Random pinning in a harmonic kagome lattice: the zero-point energy

Atoms of mass 1 on the infinite kagome lattice (corner-sharing triangles) have one displacement x each. A site has 4 neighbours. A bond costs ½K(x_i − x_j)², with K = 1, and each site has a tether ½x². Independently, with probability 2/3, each tether has its stiffness multiplied by 9.
Bound the quantum ground-state energy per atom, e, with ħ = 1.

Bounds and ranges, including those in percent, are rounded outwards (lower ends down, upper ends up). Gaps and other percentages come from the printed bounds.

Let ξ = 1 or 9 be the factor on a tether's stiffness, so that ξ_k = ⟨ξᵏ⟩ = 19/3, 163/3, 1459/3, 13123/3. With D the force-constant matrix in mass-weighted coordinates, e = ½ tr √D per atom. This is 1.090035 to 1.090036 if every ξ = 1, and 1.797157 to 1.797158 if every ξ = 9. It is jointly concave in the ξ's and, as a trace norm, jointly convex in their square roots. By Jensen's inequality, the uniform crystal with ξ = 19/3 gives e ≤ 1.5992, and that with ξ = 49/9 = ⟨√ξ⟩² gives e ≥ 1.5272. Raising one ξ lowers D^(−1/2), and with it the slope of e in any other, so e is also concave in the probability. Two pure domains thus give e ≥ 1/3 × 1.090035 + 2/3 × 1.797157 ≥ 1.5614.

At most μ₀ = 1 mode per atom can have ω > 0. The moments μ_k = tr Dᵏ per atom are sums over closed walks on the atoms. Staying has the weight (4 + ξ)/m, and stepping along a bond −K/m. Using one tether j times brings a factor ξ_j:
μ₁ = 4 + ξ₁ = 31/3
μ₂ = 20 + 8ξ₁ + ξ₂ = 125
μ₃ = 108 + 60ξ₁ + 12ξ₂ + ξ₃ = 4879/3
μ₄ = 604 + 432ξ₁ + 112ξ₂ + 8ξ₁² + 16ξ₃ + ξ₄ = 197117/9

Now 2e sums ω over the modes, and μ_k sums ω²ᵏ. By Hölder's inequality, e ≤ ½√(μ₀μ₁) ≤ 1.6073 and e ≥ ½√(μ₁³/μ₂) ≥ 1.4855. Polynomials that are nonnegative for ω ≥ 0 and have no odd power beyond ω, summed over the modes, do better:
(ω − 2)²(ω − 4)²(ω² + 12ω + 44) = ω⁶ − 48ω⁴ + 1200ω² − 3456ω + 2816 ≥ 0, so 6912e ≤ 2816μ₀ + 1200μ₁ − 48μ₂ + μ₃, or e ≤ 1.5687.
ω(ω − 3)²(ω − 4)²(61ω³ + 854ω² + 4309ω + 8232) = 61ω⁸ − 3194ω⁶ + 64621ω⁴ − 762480ω² + 1185408ω ≥ 0, so 2370816e ≥ 762480μ₁ − 64621μ₂ + 3194μ₃ − 61μ₄, or e ≥ 1.5436.

Such polynomials with n double roots need the moments up to μ_2n, and the best roots are Gauss nodes. The moments are exact, from an expansion in the fluctuations of ξ with the listed number of terms.
n | μ_2n/μ_(2n−1) | terms | e ≥ | e ≤ | gap/upper bound | seconds from n − 1 to n
2 | 13.5 | 22 | 1.5544 | 1.5657 | 0.72% | 0.002
3 | 13.9 | 72 | 1.56253 | 1.56415 | 0.10% | 0.003
4 | 14.1 | 218 | 1.563674 | 1.563958 | 0.018% | 0.005
5 | 14.3 | 640 | 1.563887 | 1.563939 | 0.0033% | 0.006
6 | 14.4 | 1848 | 1.563925 | 1.563936 | 0.00070% | 0.01
7 | 14.5 | 5244 | 1.563932 | 1.563935 | 0.00019% | 0.03
In all, 1.563932 ≤ e ≤ 1.563935.

The random mixture lies 0.158% to 0.160% above two pure domains. At other probabilities, with n = 12:
probability | μ₁ | μ₂ | e ≥ | e ≤ | excess over domains
0.1 | 5.8 | 43.4 | 1.161881 | 1.161882 | 0.097% to 0.098%
0.25 | 7 | 65 | 1.269098 | 1.269099 | 0.180% to 0.181%
0.5 | 9 | 101 | 1.446483 | 1.446484 | 0.199% to 0.201%
0.75 | 11 | 137 | 1.622441 | 1.622442 | 0.127% to 0.128%
0.9 | 12.2 | 158.6 | 1.727409 | 1.727410 | 0.055% to 0.056%